Weighted clusters for the transverse-field Ising ferromagnet on the honeycomb lattice with centred hexagons, J = (−1, −0.3), h = 2.5

Spins 1/2 with Pauli matrices X, Y, Z sit on the infinite honeycomb lattice with centred hexagons. Its 2D cell has three sites (A1, A2, B), and A2(0,1) is A2 shifted by (0,1) cells. Each cell's nine bonds form two symmetry classes:
class 1, J₁ = −1: A1–A2, A1–A2(0,1), A1–A2(−1,1) (making a connected net)
class 2, J₂ = −0.3: A1–B, A1–B(−1,0), A1–B(−1,1), A2–B, A2–B(−1,0), A2–B(0,−1) (spokes, making a connected net)
H = Σ J ZᵢZⱼ − h Σ Xᵢ counts each bond once, with h = 2.5. Bound the ground-state energy per site, e.

Bounds are rounded outwards (lower ones down, upper ones up), and a tiny safety margin can shift even round values. Unless stated otherwise, gaps and percentages come from the printed numbers.

Let z₁, z₂ be the means of ⟨ZZ⟩ over each class and x(A), x(B) those of ⟨X⟩ over each letter's sites. Then e = −z₁ − 0.6 z₂ − (5/3)x(A) − (5/6)x(B). A site's X term anticommutes with its half of its bonds, of norm 1.95 at an A site and 0.9 at a B site. Their squares add, so e ≥ −(2/3)√(2.5² + 1.95²) − (1/3)√(2.5² + 0.9²) ≥ −2.9995.

Any state bounds e from above. These repeat a unit along the given cell vectors, perhaps with commuting or disjoint gates on top, so that interval arithmetic can evaluate them on the infinite lattice.
optimized unit | repeated by | e ≤
three unentangled spins | (1,0) (0,1) | −2.6137
three spins with 9 commuting gates exp(−iθSᶻSᶻ), one a bond, in local axes | (1,0) (0,1) | −2.6466
one 15-site cluster | (2,−3) (1,1) | −2.6370
one 15-site cluster joined by three 4-site gates | (2,−3) (1,1) | −2.6484

For Anderson's cluster bound, spread one cell's total couplings, −3 for z₁, −1.8 for z₂, −5 for x(A) and −2.5 for x(B), over the matching terms in a cluster, to make an operator W. Averaged over its symmetry copies, ⟨W⟩ = 3e in the ground state, so e ≥ λ/3 for its lowest eigenvalue λ. The weights can be tuned, and other terms added with weights that cancel over equivalent places, since neither changes that average. These are six of 50 clusters tried with tuned weights, each the best trade-off of bound and simplicity in its size range, except III, picked as a weaker contrast:
I, A1 with four of its six neighbours: A1, A2, B(−1,1), A2(0,1), A2(−1,1)
II, a triangle with four of its nine neighbours: A1, A2, B, A2(0,1), A1(1,−1), A1(0,−1), A2(−1,1)
III, B with its six neighbours: B, A1, A2, A1(1,0), A2(1,0), A2(0,1), A1(1,−1)
IV, a triangle with six of its nine neighbours: A1, A2, B, A2(0,1), A1(1,−1), A1(1,0), A2(1,0), A1(0,−1), A2(−1,1)
V, a triangle with eight of its nine neighbours: A1, A2, B, A2(0,1), A1(1,−1), A1(1,0), A2(1,0), B(0,−1), B(−1,1), A1(0,−1), A2(−1,1)
VI, A1 with its six neighbours and six further sites: A1, A2, A2(0,1), A2(−1,1), B, B(−1,0), B(−1,1), A1(1,0), A1(−1,0), A1(0,1), A1(0,−1), A1(1,−1), A1(−1,1)

The table has certified lower bounds on e, with the number of free weights in brackets. The gap is from a row's best bound to the best trial state's energy, relative to that energy's magnitude, 2.6484.
cluster | sites | bonds by class | equal weights | tuned weights | added pair terms | added three-site terms | gap | seconds
I | 5 | 3+3 | −2.8037 | −2.7458 (4) | −2.7434 (11) | −2.7434 (22) | 3.6% | 0.1
II | 7 | 5+4 | −2.7793 | −2.7141 (5) | −2.7070 (20) | −2.7068 (77) | 2.2% | 0.5
III | 7 | 6+6 | −2.7290 | none free | none free | none free | 3.0% | <0.1
IV | 9 | 8+6 | −2.7389 | −2.6971 (9) | −2.6897 (42) | not run | 1.6% | 0.8
V | 11 | 8+12 | −2.7394 | −2.6908 (13) | −2.6843 (64) | not run | 1.4% | 11
VI | 13 | 9+15 | −2.7501 | −2.6820 (5) | −2.6752 (23) | not run | 1.0% | 19
On VI, tuned weights close 67% of the gap from −2.7501 and added pair terms 6.7%.

Number the sites of V from 1 to 11. Each row's terms share its weight evenly.
for | terms | equal weight | mean in a ground state of that W | tuned weight
z₁ | 1–2 | −0.375 | 0.478 | −0.95
z₁ | 1–4, 2–5 | −0.75 | 0.472 | −1.02
z₁ | 1–11, 2–10 | −0.75 | 0.378 | −0.9
z₁ | 4–6, 5–7 | −0.75 | 0.435 | −0.15
z₁ | 6–7 | −0.375 | 0.426 | 0.02
z₂ | 1–3, 2–3 | −0.3 | 0.359 | −0.71
z₂ | 1–9, 2–8 | −0.3 | 0.245 | −0.38
z₂ | 3–4, 3–5 | −0.3 | 0.344 | −0.37
z₂ | 3–6, 3–7 | −0.3 | 0.334 | −0.38
z₂ | 4–9, 5–8 | −0.3 | 0.223 | 0
z₂ | 8–10, 9–11 | −0.3 | 0.197 | 0.04
x(A) | 1, 2 | −1.25 | 0.745 | −3.64
x(A) | 4, 5 | −1.25 | 0.798 | −0.85
x(A) | 6, 7 | −1.25 | 0.821 | −0.11
x(A) | 10, 11 | −1.25 | 0.912 | −0.4
x(B) | 3 | −5/6 | 0.861 | −2.19
x(B) | 8, 9 | −5/3 | 0.955 | −0.31
Equal weights let x(A) be 0.745 on site 1 but 0.912 on the equivalent site 10. Tuning gives these two terms the weights −1.8 and −0.20, and both means become 0.824 in a mixture of the tuned W's lowest states. With these rounded weights, interval Cholesky factorization proves W ≥ −8.0722, so e ≥ −2.6908.

That optimum still tells apart operators that the lattice makes equivalent. Added terms equalize the sets (a), (b) and (c) in turn, each the best of up to four tried, using ten of the 51 further free weights.
set | added terms | mean just before its turn | weight
(a) | Z₁Z₅, Z₂Z₄ | 0.311 | 0.03
(a) | Z₁Z₆, Z₂Z₇ | 0.301 | −0.25
(a) | Z₁Z₁₀, Z₂Z₁₁ | 0.318 | 0.06
(a) | Z₄Z₇, Z₅Z₆ | 0.334 | 0.01
(a) | Z₅Z₁₀, Z₄Z₁₁ | 0.377 | 0.15
(b) | Z₁Z₇, Z₂Z₆ | 0.303 | −0.1
(b) | Z₄Z₅ | 0.360 | 0.03
(b) | Z₁₀Z₁₁ | 0.372 | 0.07
(c) | Y₁Y₂ | −0.157 | −0.31
(c) | Y₁Y₄, Y₂Y₅ | −0.152 | 0.3
(c) | Y₁Y₁₁, Y₂Y₁₀ | −0.155 | −0.15
(c) | Y₅Y₇, Y₄Y₆ | −0.139 | 0.1
(c) | Y₆Y₇ | −0.135 | 0.06
The 17 earlier weights are now −1.45, −0.56, −1.21, 0.14, 0.08, −0.72, −0.41, −0.36, −0.39, 0.02, 0.06, −4.48, −0.1, −0.13, −0.29, −2.18, −0.32. With this rounding, W ≥ −8.0562, so e ≥ −2.6854, a gain of 0.0054. With unrounded weights, the three steps bring 60.5%, 23.4% and 16.1% of the gain. The table's −2.6843 comes from a separate certificate, with all 64 free weights tuned to seven decimals.

The best lower bound is the table's entry for VI with added pair terms, whose certificate isn't printed. So −2.6752 ≤ e ≤ −2.6484, which is 0.0347 to 0.0615 below the unentangled state's −2.6137. Quantum Monte Carlo on 972 sites at temperature 1/10 gives an uncertified −2.6535 ± 0.0008, 81% of the way from the lower bound to the upper.
uncertified mean | optimum of cluster VI | best trial state | difference × coefficient in e
z₁ | 0.3869 | 0.4276 | −0.0407
z₂ | 0.2401 | 0.2564 | −0.0098
x(A) | 0.8210 | 0.7805 | 0.0675
x(B) | 0.9310 | 0.9195 | 0.0096
The last column adds up to 0.0266, which differs from cluster VI's gap of 0.0268 owing to rounding.

Retuning cluster V, without added terms, at other values of h gives these bounds, beside its uncertified means:
h | e ≥ | z₁ | z₂ | x(A) | x(B)
1 | −1.7754 | 0.93 | 0.83 | 0.27 | 0.50
1.5 | −1.9903 | 0.82 | 0.66 | 0.43 | 0.69
2 | −2.2951 | 0.62 | 0.44 | 0.64 | 0.84
3 | −3.1398 | 0.27 | 0.15 | 0.91 | 0.97
3.5 | −3.6112 | 0.21 | 0.10 | 0.94 | 0.98
4.5 | −4.5799 | 0.14 | 0.06 | 0.97 | 0.99
Used as a trial state at another h, the original ground state has energy e + (−(2/3)x(A) − (1/3)x(B))(h − 2.5), which can't be below that row's bound. Since e ≤ −2.6484, h = 3.5 gives (2/3)x(A) + (1/3)x(B) ≤ (−3.6112 + 2.6484)/(−1) ≤ 0.963 and h = 2 gives (2/3)x(A) + (1/3)x(B) ≥ (−2.2951 + 2.6484)/0.5 ≥ 0.706.